Building a superpotential for a Gaussian shell, one function at a time

In the continuum in three dimensions, H = −∇² + V(r) (ħ = 1, mass ½), with V(r) = −40e^(−(r − 1)²). Bound the lowest level E with ℓ = 0 and with ℓ = 1 by factorizing H. Errors are relative to the binding energy.

Bounds are rounded outwards (lower ones down, upper ones up). Errors come from the printed numbers, unless stated otherwise.

For ℓ = 0 and any φ(r), let A = d/dr − 1/r + φ. On reduced radial functions H = A†A + L, where L = V + φ′ + 2φ/r − φ², so E ≥ inf L (Barta), as A†A ≥ 0. If the solution of Au = 0 has a finite norm and energy, it gives the upper bound ⟨L⟩. Maximizing inf L is a convex problem. Of 27 candidate terms, each step adds the one that does best and can be rounded and proved in interval arithmetic, with near ties going to the shorter formula. A few of the others, picked by rank, are compared with it, using unrounded and uncertified optima. The tables give each step's bounds, L at a few radii, and the time to round and prove the lower bound. Errors are measured from the middle of the node count's interval.

1. Alone, r/√(25 + r²) leaves an error of 12%. Using r/(25 + r²) instead would make it about the same, and using r e^(−0.04r²) instead would make it about the same. With φ = 6r/√(25 + r²), L = 18/√(25 + r²) − 36r²/(25 + r²) − 6r²/(25 + r²)^(3/2) − 40e^(−(r − 1)²) ≥ −38, tightest at r ≈ 1.0. Here u = r exp(−6√(25 + r²)).
2. Adding r e^(−4r²) removes 17% of the error. That gain would be 74% as large with r e^(−2r), under 1% with 1/√r and under 1% with a constant. With φ = 6r/√(25 + r²) − 8r e^(−4r²), L = 18/√(25 + r²) − 36r²/(25 + r²) − 6r²/(25 + r²)^(3/2) − 40e^(−(r − 1)²) − 24e^(−4r²) + 64r²e^(−4r²) + 96r²e^(−4r²)/√(25 + r²) − 64r²e^(−8r²) ≥ −37.3, tightest at r ≈ 0.15 and 1.1. Here u = r exp(−6√(25 + r²) − e^(−4r²)).
3. Adding r e^(−r²) removes 9.1% of the error. That gain would be 62% as large with r e^(−2r), under 1% with 1/r and under 1% with a constant. With φ = 6r/√(25 + r²) − 6r e^(−4r²) − r e^(−r²), L = 18/√(25 + r²) − 36r²/(25 + r²) − 6r²/(25 + r²)^(3/2) − 40e^(−(r − 1)²) − 3e^(−r²) + 2r²e^(−r²) + 12r²e^(−r²)/√(25 + r²) − r²e^(−2r²) − 18e^(−4r²) + 48r²e^(−4r²) + 72r²e^(−4r²)/√(25 + r²) − 12r²e^(−5r²) − 36r²e^(−8r²) ≥ −37, tightest at r ≈ 1.0.
4. Adding r e^(−0.04r²) removes 98% of the error. That gain would be 99% as large with r e^(−0.2r). With φ = −5r/√(25 + r²) − 2r e^(−4r²) − 5.4r e^(−r²) + 4.142r e^(−0.04r²), φ′ = −125/(25 + r²)^(3/2) + (16r² − 2)e^(−4r²) + 5.4(2r² − 1)e^(−r²) + 0.16568(25 − 2r²)e^(−0.04r²) and L ≥ −34.046, tightest at r ≈ 0.62 and 1.2.

A validated node count gives −33.9927 < E < −33.9926.
step | lower | error | upper | error | L(0.3) | L(0.71) | L(1) | L(1.3) | L(2) | time
1 | −38 | 12% | −32.0 | 5.9% | −21.0 | −33.9 | −37.9 | −35.4 | −16.5 | 20 ms
2 | −37.3 | 9.7% | −32.4 | 4.7% | −35.4 | −32.1 | −36.8 | −35.3 | −16.5 | 30 ms
3 | −37 | 8.8% | −31.8 | 6.5% | −34.4 | −33.6 | −36.8 | −34.6 | −16.2 | 60 ms
4 | −34.046 | 0.16% | u ∉ L² | – | −33.166 | −34.038 | −34.039 | −34.037 | −32.46 | 90 ms

Refitting without one term multiplies the final unrounded error by 6.6 (r/√(25 + r²)), 5.7 (r e^(−4r²)), 62 (r e^(−r²)) and 54 (r e^(−0.04r²)). At step 4 the dual optimum (uncertified), the lowest-energy distribution that these terms can't rule out, puts probabilities 0.3799, 0.6177 and 0.0024 at r ≈ 0.650, 1.22 and 3.22. Its ⟨r⟩ ≈ 1.01 and ⟨V⟩ ≈ −37.0 compare with the true 1.01 and −37.0.

For ℓ = 1, L = V + φ′ + 4φ/r − φ².

1. Alone, r/(25 + r²) leaves an error of 10%. Using r e^(−0.04r²) instead would make it about the same, and using r e^(−0.2r) instead would make it 1.1 times as large. With φ = 52r/(25 + r²), L = 260/(25 + r²) − 2808r²/(25 + r²)² − 40e^(−(r − 1)²) ≥ −34.7, tightest at r ≈ 1.1. Here u = r² (25 + r²)⁻²⁶.
2. Adding r e^(−2r) removes 41% of the error. That gain would be 86% as large with r/(0.25 + r²). With φ = 61r/(25 + r²) − 6r e^(−2r), L = 305/(25 + r²) − 3843r²/(25 + r²)² − 30e^(−2r) + 12r e^(−2r) + 732r²e^(−2r)/(25 + r²) − 36r²e^(−4r) − 40e^(−(r − 1)²) ≥ −33.4, tightest at r ≈ 1.1. Here u = r² (25 + r²)^(−61/2) exp(−1.5e^(−2r) − 3r e^(−2r)).
3. Adding 1/(2 + r) removes 81% of the error. That gain would be 99% as large with e^(−0.5r). With φ = 38r/(25 + r²) − 36r e^(−2r) + 14.9/(2 + r), L = 59.6/(r(2 + r)) + 190/(25 + r²) − 236.91/(2 + r)² − 1132.4r/((2 + r)(25 + r²)) − 1520r²/(25 + r²)² − 180e^(−2r) + 72r e^(−2r) + 1072.8r e^(−2r)/(2 + r) + 2736r²e^(−2r)/(25 + r²) − 1296r²e^(−4r) − 40e^(−(r − 1)²) ≥ −31.9, tightest at r ≈ 1.2.

A validated node count gives −31.5421 < E < −31.5420.
step | lower | error | upper | error | L(0.4) | L(0.8) | L(1.1) | L(1.4) | L(2) | time
1 | −34.7 | 10% | −30.75 | 2.5% | −18.3 | −31.0 | −34.6 | −32.0 | −19.1 | 10 ms
2 | −33.4 | 5.9% | −31.17 | 1.2% | −27.2 | −31.6 | −33.4 | −31.0 | −20.8 | 40 ms
3 | −31.9 | 1.1% | −31.512 | 0.095% | −28.93 | −31.58 | −31.78 | −31.66 | −27.94 | 60 ms

At step 3 the dual optimum (uncertified), the lowest-energy distribution that these terms can't rule out, puts probabilities 0.2345, 0.7627 and 0.0028 at r ≈ 0.614, 1.23 and 4.09. Its ⟨r⟩ ≈ 1.09 and ⟨V⟩ ≈ −37.0 compare with the true 1.09 and −37.0.

These factorizations alone put the excitation energy between 0.5 and 2.6.